O(2) quantum rotors on the breathing kagome lattice

Each site of the infinite breathing kagome lattice (up and down triangles share corners) has a unit vector n with 2 components, whose squared angular momentum L² has levels l². A site has 2 up bonds and 2 down bonds.
H = ½ Σ L_i² − (2/3) Σ_up n_i·n_j − 2 Σ_down n_i·n_j.
Bound the ground-state energy per site, e.

Bounds are rounded outwards (lower ones down, upper ones up). Gaps come from the printed bounds.

Write the coupling as −(8/3)n·γn, where the matrix γ has 1/8 on up bonds and 3/8 on down bonds. Then −1 ≤ γ ≤ 1, and dropping L² gives e ≥ −8/3. Next give each bond the share |γ_ij| of its ends' kinetic energy. Its ground state is rotation invariant, and there it is |γ_ij| times the pendulum L² − (16/3) cos θ, with cos θ = n_i·n_j, which is tridiagonal on the zonal harmonics C_l, since cos θ C_l = ½(C_(l+1) + C_|l−1|). Its off-diagonal entries are negative, so putting any positive numbers in place of the C_l bounds it by the least ratio of a row's value to its C_l. Successive ratios C_l/C_(l−1) = 0.706, 0.371, 0.216, 0.156, 1, 1, … give at least −3.768. The shares add up to ½ per site, so e ≥ −1.884.

Completing a square gives L_i² ≥ div F_i − F_i² for any tangent field F_i. For a matrix B = b(γ), let F_i be the part of (Bn)_i tangent to the sphere, and s = n_i·(Bn)_i. Then L_i² ≥ B_ii − s + s² − (Bn)_i², and s² − s ≥ −1/4. What is left of H is a quadratic form in unit vectors, which its extreme eigenvalue bounds, so
e ≥ ½ tr b − 1/8 − ½ max(b² + (16/3)γ),
with the trace taken per site and the maximum over −1 ≤ γ ≤ 1. Closed walks, with steps u = 1/8 and v = 3/8, give tr γ² = 2u² + 2v² = 5/16, tr γ³ = 2u³ + 2v³ = 7/64, tr γ⁴ = 6u⁴ + 16u²v² + 6v⁴ = 159/1024, tr γ⁵ = 10u⁵ + 20u³v² + 20u²v³ + 10v⁵ = 395/4096 and tr γ⁶ = 22u⁶ + 96u⁴v² + 28u³v³ + 96u²v⁴ + 22v⁶ ≈ 0.0971, while tr γ = 0.
b = 1.76 − 1.51γ has tr b = 1.76 and b² + (16/3)γ = 3.0976 + (34/1875)γ + 2.2801γ² ≤ 5.396, so e ≥ −1.943.
b = 2.27 − 1.43γ − 0.68γ² has tr b = 2.0575 and b² + (16/3)γ = 5.1529 − (17383/15000)γ − 1.0423γ² + 1.9448γ³ + 0.4624γ⁴ ≤ 5.359, so e ≥ −1.776.
b = 2.3 − 1.25γ − 0.62γ² − 0.33γ³ has tr b ≈ 2.07016 and b² + (16/3)γ = 5.29 − (5/12)γ − 1.2895γ² + 0.032γ³ + 1.2094γ⁴ + 0.4092γ⁵ + 0.1089γ⁶ ≤ 5.344, so e ≥ −1.762.
The spherical model's b = √(16/3 − (16/3)γ) has tr b ≥ 2.1644 by Gauss quadrature, so e ≥ −1.710, which is the spin-wave energy less 1/8, but for rounding and the error of that quadrature.

From above, independent rotors with |ψ|² = exp(κ cos θ) have ⟨cos θ⟩ = m(κ) = I₁(κ)/I₀(κ) and energy (1/8)κm − (8/3)m². At κ = 4.7, m = 0.8859 and e ≤ −1.572. The bound from a Jastrow state, |ψ|² = exp(−0.68 × potential energy), is only −0.586.

The table collects the lower bounds, by the degree of b. Gaps to −1.572 are relative to the best trial state's zero-point energy, −1.572 + 8/3 ≈ 1.095.
method | e ≥ | gap | seconds
single bonds | −1.884 | 28% | –
degree 1 | −1.943 | 34% | 0.003
degree 2 | −1.776 | 19% | 0.005
degree 3 | −1.762 | 17% | 0.006
degree 5 | −1.722 | 14% | 0.02
degree 8 | −1.713 | 13% | 0.04
square root | −1.710 | 13% | 0.05
So −1.710 ≤ e ≤ −1.572. Second-order perturbation theory gives −(4/9 + 4)/2 ≈ −2.222, below the proved floor. Spin waves give −8/3 + 1/2 × 2.165 ≈ −1.58, which isn't excluded.

With the coupling scaled, and the better lower bound's gap relative to the size of the upper bound:
factor | e ≥ (bonds) | e ≥ (square root) | e ≤ | state | gap
1/8 | −0.0958 | −0.0758 | −0.0294 | Jastrow | 158%
1/4 | −0.298 | −0.251 | −0.153 | product | 64%
1/2 | −0.791 | −0.694 | −0.576 | product | 20%
2 | −4.214 | −3.928 | −3.762 | product | 4.4%
4 | −9.069 | −8.628 | −8.419 | product | 2.5%
16 | −39.46 | −38.47 | −38.10 | product | 0.97%